Bounds along a uniform stretch of Be₃¹⁰⁺ (isosceles triangle with apex angle 90°)

Two electrons move in the continuum around fixed nuclei: Be(1) and Be(3) are each a distance R from Be(2), at an angle of 90°. In atomic units Ĥ = h₁ + h₂ + 1/r₁₂ + 43.3137…/R, with h = −∇²/2 − 4/r_Be(1) − 4/r_Be(2) − 4/r_Be(3), and the last term of Ĥ is the Coulomb energy among the centres. A third electron is also added, with its own h and repulsions. The point group is C2v, with Be(1) at (0, 0.71, −0.24)R, Be(2) at (0, 0, 0.47)R and Be(3) at (0, −0.71, −0.24)R. Enclose the lowest singlet, triplet, doublet and quartet at R = 0.4, 0.8 and 1.25, and the two-electron levels between those sizes.

Bounds are rounded outwards (lower ones down, upper ones up), with a²L rounded down and the tangents' coefficients up. Gaps come from the printed numbers.

Certified lower bounds on the lowest few levels of h are:

R | 1a₁ | 1b₂ | 2a₁ | 3a₁ | 1b₁
0.4 | −29.475 | −19.449 | −16.414 | −11.102 | −13.564
0.8 | −19.138 | −16.029 | −14.923 | −9.251 | −10.187
1.25 | −14.709 | −13.477 | −13.314 | −8.211 | −8.010

The electrons' repulsion is positive, so filling those levels gives a lower bound, called bare. Bazley's bound restores part of the repulsion, by the Cauchy–Schwarz inequality 1/r₁₂ ≥ (Q r₁₂ Q)⁻¹ on a set Q of orbital pairs. Correlated Gaussians give the upper bound. If that lies below Bazley's bound ρ on the next level of the same symmetry (or a later one, if several are treated together), their residual, weighted by the inverse kinetic energy, gives a third lower bound (Temple and Lehmann). The lowest singlet has no node and so is totally symmetric, while for other spins the lower bounds are taken over every symmetry and Gaussians are tried in the likeliest. The leading configurations' weights are uncertified. These first tables omit the Coulomb energy among the centres, and give in brackets the gap to the upper bound as a share of the trial function's mean electron repulsion W.

R | lowest singlet found | W | bare | Bazley | ρ | best enclosure
0.4 | ¹A₁ (1a₁)² over 99% | 2.825 | −58.950 | −56.197 (7.2%) | −43.47 | [−55.9939177, −55.9938873] (0.0011%)
0.8 | ¹A₁ (1a₁)² 98% | 1.747 | −38.276 | −36.487 (5.6%) | −32.19 | [−36.389651, −36.389511] (0.0080%)
1.25 | ¹A₁ (1a₁)² 78%, 1a₁ 2a₁ 19% | 1.141 | −29.418 | −27.975 (5.9%) | −26.564 | [−27.908141, −27.907600] (0.047%)

R | lowest triplet found | W | bare | Bazley | ρ | best enclosure
0.4 | ³B₂ 1a₁ 1b₂ over 99% | 1.797 | −48.924 | −47.131 (3.9%) | −36.74 | [−47.0613628, −47.0613101] (0.0029%)
0.8 | ³B₂ 1a₁ 1b₂ over 99% | 1.125 | −35.167 | −34.036 (2.2%) | −29.897 | [−34.0118966, −34.0117968] (0.0089%)
1.25 | ³B₂ 1a₁ 1b₂ 99% | 0.775 | −28.186 | −27.400 (2.8%) | −26.148 | [−27.378431, −27.378164] (0.034%)

R | lowest doublet found | W | bare | Bazley | ρ | best enclosure
0.4 | ²B₂ | 6.792 | −78.399 | −71.675 (5.3%) | −62.34 | [−71.3543, −71.3130] (0.61%)
0.8 | ²B₂ | 4.273 | −54.305 | −49.965 (4.0%) | −45.67 | [−49.8746, −49.7928] (1.9%)
1.25 | ²B₂ | 2.672 | −42.895 | −39.803 (3.3%) | −38.32 | [−39.7642, −39.7158] (1.8%)

R | lowest quartet found | W | bare | Bazley | ρ | best enclosure
0.4 | ⁴B₂ | 5.167 | −65.338 | −60.128 (2.7%) | −55.75 | [−60.090, −59.986] (2.0%)
0.8 | ⁴B₂ | 3.391 | −50.090 | −46.683 (1.8%) | −41.11 | [−46.6407, −46.6218] (0.56%)
1.25 | ⁴B₂ | 2.251 | −41.500 | −39.238 (1.8%) | −33.76 | [−39.20441, −39.19823] (0.27%)

R | triplet − singlet with Bazley's bounds | with the best
0.4 | [8.8628873, 9.1356899] | [8.9325245, 8.9326076]
0.8 | [2.353511, 2.4752032] | [2.3776144, 2.3778542]
1.25 | [0.507600, 0.596836] | [0.529169, 0.529977]

Scaling lengths by R turns R²Ĥ into a kinetic energy plus R times a fixed potential, so for the total energy R²E is concave. At each size a, adding the centres' unrounded energy gives totals L ≤ E ≤ U. Chords of a²L bound R²E from below, and the trial function, of kinetic energy T, gives the tangent a²T + a(U − T)R from above. U is raised by 0.0001, which covers the rounding of T for R ≥ a/2.

a | singlet [L, U] | T | a²L | tangent | halfway to the next size
0.4 | [52.2903, 52.2905] | 22.9466 | 8.3664 | 3.6715 + 11.7376R | E(0.6) ∈ [27.3, 29.7]
0.8 | [17.7524, 17.7528] | 13.4555 | 11.3615 | 8.6116 + 3.4379R | E(1.025) ∈ [10.4, 11.6]
1.25 | [6.7428, 6.7435] | 13.0388 | 10.5356 | 20.3732 − 7.8691R | —

a | triplet [L, U] | T | a²L | tangent | halfway to the next size
0.4 | [61.2229, 61.2231] | 27.5724 | 9.7956 | 4.4116 + 13.4603R | E(0.6) ∈ [31.4, 34.4]
0.8 | [20.1302, 20.1305] | 16.9122 | 12.8833 | 10.8239 + 2.5747R | E(1.025) ∈ [11.5, 12.9]
1.25 | [7.2725, 7.2730] | 15.1108 | 11.3632 | 23.6107 − 9.7972R | —